Consistent marginals for a spin-½ Heisenberg strip with two sites, one triangle and one square per cell

Each cell n ∈ ℤ has spins aₙ and bₙ of length ½ (ħ = 1), and

H = Σₙ [aₙ·bₙ + bₙ·aₙ₊₁ + aₙ·aₙ₊₁ + bₙ·bₙ₊₂].

Bound the ground-state energy per cell, e, by requiring a cluster's density matrix to look translation invariant.

Gaps and percentages come from the printed, rounded numbers, unless stated otherwise.

On the consecutive sites a₁, b₁, a₂, b₂, a₃, b₃ (written a₁…b₃), sharing each term equally among its copies gives

K = (1/3) (a₁·b₁ + a₂·b₂ + a₃·b₃) + (1/2) (b₁·a₂ + b₂·a₃ + a₁·a₂ + a₂·a₃) + b₁·b₃,

whose translates add up to H. The sectors of K begin at −1.533 for total spin 0 (5 multiplets), −1.292 for 1 (9), −0.442 for 2 (5) and 1 for 3 (1). So e ≥ −1.533 (bounds are verified and rounded outwards). Averaged over translations, the true state has the same reduced density matrix (marginal) on a₁…b₂ and a₂…b₃, and minimizing ⟨K⟩ under that condition raises the bound to −1.327. To see what matters, each row below requires one more operator to have the same mean on all its copies in the cluster. Each was picked for its gain and simplicity, from up to 13 tried at that step.

operator | copies' means in the previous optimal density matrix | e ≥ | part of the full gain so far | lost if only this row is dropped (from unrounded values)
bₙ·aₙ₊₁ | −0.08, −0.72 | −1.398 | 66% | 19%
aₙ·bₙ | 0.09, 0.09, −0.27 | −1.336 | 96% | 32%
aₙ·aₙ₊₁ | −0.40, −0.49 | −1.332 | 98% | 2%
(aₙ·bₙ)(aₙ₊₁·bₙ₊₁) | 0.020, −0.011 | −1.330 | 99% | 1%

The multipliers of these conditions add terms that cancel between translates. Rounded, they give the certificate

K′ = 0.7 a₁·b₁ + 0.3 a₂·b₂ + 0.85 b₁·a₂ + 0.15 b₂·a₃ + 0.6 a₁·a₂ + 0.4 a₂·a₃ + b₁·b₃ + 0.15 (a₁·b₁)(a₂·b₂) − 0.15 (a₂·b₂)(a₃·b₃).

The sectors of K′ begin at −1.327 for total spin 0, −1.3335 for 1, −0.786 for 2 and 1 for 3. So e ≥ −1.334. The last row's −1.330 uses the multipliers before rounding, and the full −1.327 uses all the conditions, in separate certificates.

Matrix-product states of bond dimension χ give e ≤ −0.811 (χ = 2), −0.891 (χ = 4), −0.964 (χ = 8), −0.978 (χ = 16) and −0.989 (χ = 32). The best product state found has −0.625, so the correlation energy is about 0.364. The table's three lower bounds impose no condition, equal means for the terms of H, and equal marginals. The gap from the third to −0.989 is given relative to the correlation energy.

best cluster tried of each length | states | no condition | terms of H | marginals | gap | time
b₁…b₃ | 32 | −1.622 | −1.5 | −1.5 | 140% | 0.4 s
a₁…b₃ | 64 | −1.533 | −1.332 | −1.327 | 93% | 0.07 s
a₁…a₄ | 128 | −1.386 | −1.328 | −1.326 | 93% | 0.09 s
a₁…b₄ | 256 | −1.388 | −1.327 | −1.326 | 93% | 0.1 s
b₁…b₅ | 512 | −1.247 | −1.105 | −1.087 | 27% | 0.1 s
a₁…b₅ | 1024 | −1.229 | −1.089 | −1.066 | 21% | 0.6 s
a₁…a₆ | 2048 | −1.155 | −1.083 | −1.060 | 20% | 5 s

Hence −1.060 ≤ e ≤ −0.989. The lower bound comes from the marginals on a₁…a₆, by a separate certificate that is not printed. On a₁…a₆, operators outside H close 24% of the gap left at −1.083.

uncertified mean | optimum on 6 spins | on 11 | trial state
aₙ·bₙ | −0.080 | −0.108 | −0.126
bₙ·aₙ₊₁ | −0.081 | −0.108 | −0.126
aₙ·aₙ₊₁ | −0.458 | −0.388 | −0.349
bₙ·bₙ₊₂ | −0.707 | −0.457 | −0.388
(aₙ·bₙ)(aₙ₊₁·bₙ₊₁) | −0.003 | 0.003 | 0.013

The optimum has entropy 1.98 bits on a₁…b₃ but 3.18 on a₁…b₂, a drop that no translation-invariant state can have. On a₁…a₆ the drop is 0.54 bits.